Bounds on the magnetization curve of the spin-1 Heisenberg antiferromagnet on the trellis lattice, J = (1, 1, 3/4)

Spins 1 sit on the infinite trellis lattice (3³.4²). Its 2D cell has two sites (A1, A2), and A1(1,0) is A1 shifted by (1,0) cells. Each cell's five bonds form three symmetry classes:
class 1, J₁ = 1: A1–A1(1,0), A2–A2(1,0) (making chains)
class 2, J₂ = 1: A1–A2, A1–A2(1,0) (making chains)
class 3, J₃ = 3/4: A1–A2(0,1) (making dimers)
H = Σ J Sᵢ·Sⱼ − h Σ Sᶻᵢ counts each bond once, with ħ = 1. Bound the ground-state energy per site e at every h ≥ 0, and the field h* at which all spins become polarized.

Decimal bounds and ranges are rounded outwards (lower ends down, upper ends up), the cone's coefficient of sin²θ up and its highest h down. Gaps and the trial energy's size come from the rounded bounds.

Let c₁, c₂, c₃ be the mean of ⟨S·S⟩ over each class, and m that of ⟨Sᶻ⟩. Then e = c₁ + c₂ + (3/8)c₃ − hm. A piece with total spin T has Tᶻ ≤ T, so any rising line under its levels, plotted against T, is an operator inequality in Tᶻ. Averaged over the piece's symmetry copies, it holds for these means in any state. S₁, S₂, … are a piece's spins as listed, and a sum of spins shares its letter with its quantum number.

The bond A1–A1(1,0) has levels −2, −1, 1 at T = 0, 1, 2, so c₁ ≥ max[−2, 2m − 2, 4m − 3].
The bond A1–A2 likewise gives c₂ ≥ max[−2, 2m − 2, 4m − 3].
The bond A1–A2(0,1) likewise gives c₃ ≥ max[−2, 2m − 2, 4m − 3].
(a) On the triangle {A1, A2, A2(1,0)}, T = S₁+S₂+S₃ gives S₁·S₂ + S₁·S₃ + S₂·S₃ = (1/2)T(T+1) − 3. Its lowest level for each T is −3, −2, 0, 3 at T = 0, 1, 2, 3, and Tᶻ averages to 3m. So
  c₁ + 2c₂ ≥ max[−3, 3m − 3, 6m − 4, 9m − 6].
(b) On the square {A1, A2(1,1), A1(1,0), A2(0,1)} (opposite corners first), K = S₁+S₂, L = S₃+S₄ and T = K+L give K·L = (1/2)T(T+1) − (1/2)L(L+1) − (1/2)K(K+1). Its lowest level for each T is −6, −5, −3, 0, 4 at T = 0, 1, 2, 3, 4, and Tᶻ averages to 4m. So
  2c₁ + 2c₃ ≥ max[−6, 4m − 6, 8m − 7, 12m − 9, 16m − 12].
(c) On the bow tie {A1, A2, A1(−1,0), A1(1,0), A2(1,0)}, K = S₂+S₃, L = S₄+S₅, M = K+L and T = S₁+M give 2S₁·M + S₄·S₅ + S₂·S₃ = T(T+1) − M(M+1) + (1/2)L(L+1) + (1/2)K(K+1) − 6. Its lowest level for each T is −7, −8, −8, −8, 0, 10 at T = 0, 1, 2, 3, 4, 5, and Tᶻ averages to 5m. So
  4c₁ + 6c₂ ≥ max[−8, 40m − 32, 50m − 40].

Minimizing e under these, with c₁ ≤ 1, c₂ ≤ 1, c₃ ≤ 1 and |m| ≤ 1, gives a broken line:
h | optimal c₁, c₂, c₃ | optimal m | e ≥
0 to 3/4 | −1, −2/3, −2 | 0 | −29/12
3/4 to 9/8 | −1, −2/3, −14/9 | 2/9 | −9/4 − (2/9)h
9/8 to 15/8 | −5/4, −1/2, −5/4 | 1/4 | −71/32 − (1/4)h
15/8 to 13/4 | −16/11, −4/11, −21/22 | 3/11 | −383/176 − (3/11)h
13/4 to 19/4 | −4/3, −1/3, −5/6 | 1/3 | −95/48 − (1/3)h
19/4 to 23/4 | −1, 0, −1/2 | 1/2 | −19/16 − (1/2)h
23/4 to 29/4 | −1/3, 1/6, −1/6 | 2/3 | −11/48 − (2/3)h
29/4 to 8 | 0, 3/8, 0 | 3/4 | 3/8 − (3/4)h
above 8 | 1, 1, 1 | 1 | 19/8 − h
As e is concave in h, and its slope is at least −1, only the corners need proof, each by a positive combination of the inequalities. For example:
  h = 0: e = (1/24)c₃ + (1/3)(c₁ + c₃) + (1/3)(2c₁ + 3c₂) ≥ −1/12 − 1 − 4/3 = −29/12
  h = 13/4: e = (1/8)(c₁ − 2m) + (1/2)(c₁ + 2c₂ − 3m) + (3/8)(c₁ + c₃ − 4m) ≥ −1/4 − 3/2 − 21/16 = −49/16
  h = 8: e = (1/2)(c₁ − 4m) + (3/8)(c₃ − 4m) + (1/2)(c₁ + 2c₂ − 9m) ≥ −3/2 − 9/8 − 3 = −45/8

Trial states give upper bounds. In the cone state the spins have azimuth 0° at A1, 105° at A2, advancing by 150° and 75° per cell along the axes, and one polar angle θ. So e ≤ −1.4998 sin²θ + (19/8) cos²θ − h cos θ, which is least at cos θ ≈ 0.1290 h, up to 1.
State 1 has all spins up: c₁ = 1, c₂ = 1, c₃ = 1 and m = 1, so e ≤ 19/8 − h.

The pieces are added one at a time below. Gaps are relative to 1.499, the size of the trial energy at h = 0. The last column is what the inequalities allow once e is at most the trial energy, before that is rounded.
h | e ≥ from bonds | with (a) | with (b) | with (c) | e ≤ | gap | m over its saturated value
0 | −4.750 | −3.250 | −2.875 | −2.417 | −1.499 (cone) | 61% | ≤ 0.44
2 | −4.750 | −3.250 | −2.875 | −2.722 | −1.757 (cone) | 64% | ≤ 0.62
4 | −4.750 | −3.500 | −3.313 | −3.313 | −2.532 (cone) | 52% | 0.03 to 0.78
6 | −5.375 | −4.375 | −4.230 | −4.230 | −3.822 (cone) | 27% | 0.27 to 0.91

Above h = 8 the lower bound equals the polarized state's energy, so h* ≤ 8. The cone is lower than that state up to h = 7.749. So 7.749 ≤ h* ≤ 8.000.